Barta bounds for the odd (1,0) level of charges 4 and −1 in a plane at R = 2

An electron in ℝ² has H = −½Δ − 4/r_A + 1/r_B in atomic units, with A and B fixed 2 apart. With ξ = (r_A+r_B)/2 and η = (r_B−r_A)/2, the odd (1,0) state is y f(ξ)g(η), y being the coordinate across the axis, where f has one node and g has no node. We enclose its energy E without any integral.

Bounds are rounded outwards (lower ones down, upper ones up). Gaps come from the printed bounds.

For E = −(1/2)p², 2r_Ar_B(H−E) acts on fg as the sum of
X = −(ξ²−1)∂² − 3ξ∂ + p²(ξ²−1) − 6ξ and Y = −(1−η²)∂² + 3η∂ + p²(1−η²) − 10η.
X's second eigenvalue α and Y's lowest β grow with p and cancel at this level, so α + β ≥ 0 at some p proves E ≥ −(1/2)p². Barta's inequality, applied between the nodes, keeps them within the ranges of Xf/f and Yg/g for trial functions with the right numbers of nodes. These ratios have poles unless Xf and Yg vanish at the nodes.

From below, take p = 1.4, t = (ξ−1)/(ξ+1) in [0,1), and f = (ξ+1)^(0.65) e^(−1.4ξ)h(t). Then Xf/f has the term (2.8×2.15 − 6)ξ ≥ 0.02, and the rest is −2.795 − 0.7475t − [t(1−t)²h″ + (1.5 − 6.3t − 0.8t²)h′]/h. Put h = (t−0.231)exp(∫v dt) with v ≈ −0.0074, which makes Xf vanish at 0.231. That makes the rest
3.7095 − 0.0200t + 0.0089t² − (5×10⁻⁵)t³,
which runs from 3.7095 at t = 0 to 3.6985 at 1. Adding the ξ term's 0.02, α ≥ 3.718.
Put g = exp(∫v dη) with v = 2.47 − 0.5η + 0.14η². Then Yg/g = 1.96 − 10η − 1.96η² − (1−η²)(5.6009 − 2.19η + 0.9416η² − 0.14η³ + 0.0196η⁴) + 3η(2.47 − 0.5η + 0.14η²)
= −3.6409 − 0.4η + 1.1993η² − 1.63η³ + 0.922η⁴ − 0.14η⁵ + 0.0196η⁶,
whose turning and end values are 0.6700 at η = −1, −3.6922 at 0.70 and −3.6700 at 1. So β ≥ −3.693, α + β ≥ 0.025, and E ≥ −(1/2)(1.4)² ≥ −0.9800. Here and below, coefficients are shown rounded, but each step and value uses the exact ones.

From above, take p = 1.38, and f = (ξ+1)^(0.67) e^(−1.38ξ)h(t). Then Xf/f has the term (2.76×2.17 − 6)ξ ≤ −0.0108, and the rest is −2.854 − 0.784t − [t(1−t)²h″ + (1.5 − 6.18t − 0.84t²)h′]/h. Put h = (t−0.235)exp(∫v dt) with v ≈ −0.005, which makes Xf vanish at 0.235. That makes the rest
3.536 + 0.01t + 0.006t² − (2×10⁻⁵)t³,
which runs from 3.536 at t = 0 to 3.551 at 1. Adding the ξ term's −0.0108, α ≤ 3.55.
Put g = exp(∫v dη) with v = 2.8 − 1.21η + 0.53η². Then Yg/g = 1.904 − 10η − 1.904η² − (1−η²)(6.63 − 5.716η + 4.432η² − 1.283η³ + 0.281η⁴) + 3η(2.8 − 1.21η + 0.53η²)
= −4.726 + 4.116η − 3.337η² − 2.843η³ + 4.151η⁴ − 1.283η⁵ + 0.281η⁶,
whose turning and end values are −3.620 at η = −1, −7.136 at −0.62, −3.619 at 0.58, −3.682 at 0.88 and −3.640 at 1. So β ≤ −3.61, α + β ≤ −0.06, and E ≤ −(1/2)(1.38)² ≤ −0.952.

At p = 1.4, α's floor 3.718 becomes 2.23 with the node 0.231 at 0.221 and 3.09 with the node 0.231 at 0.241. At p = 1.4, β's floor −3.693 becomes −11.08 without the coefficient 2.47, −4.69 without the coefficient −0.5 and −4.09 without the coefficient 0.14. Without (ξ+1)^(0.65), Xf/f would fall like −1.8ξ and give no bound.

Tuning p, the nodes and the polynomials in the two exponents, of the listed degrees in t and η, gives these bounds on E. It starts from a fit to the finite-difference results below. The slack is how far the floors lie under α and β at the true p.
degrees | lower | upper | gap/(−E) | slack under α, β | time
1, 0 | −2.05 | none | – | 0.0003, 6 | 0.1 s
1, 1 | −0.991 | −0.604 | 40% | 0.0003, 0.2 | 50 ms
2, 2 | −0.977 | −0.925 | 5.3% | 9×10⁻⁶, 0.03 | 60 ms
2, 3 | −0.9739 | −0.9639 | 1.0% | 9×10⁻⁶, 0.005 | 60 ms
3, 4 | −0.9735 | −0.9716 | 0.20% | <10⁻⁶, 0.002 | 80 ms
4, 6 | −0.97325 | −0.97311 | 0.014% | <10⁻⁶, 0.0002 | 0.1 s
5, 8 | −0.973229 | −0.973213 | 0.0016% | <10⁻⁶, 4×10⁻⁵ | 0.1 s

Finite differences, uncertified, give E ≈ −0.973225 and α = −β ≈ 3.691, with f vanishing at t ≈ 0.232. At degree 3, the best Yg/g touches its floor at 0.29 (weight 0.25) and 0.83 (weight 0.75), the weights being the Lagrange multipliers of the search for the highest floor. As a distribution these have ⟨η⟩ = 0.70 and ⟨η²⟩ = 0.54, against the true 0.69 and 0.54.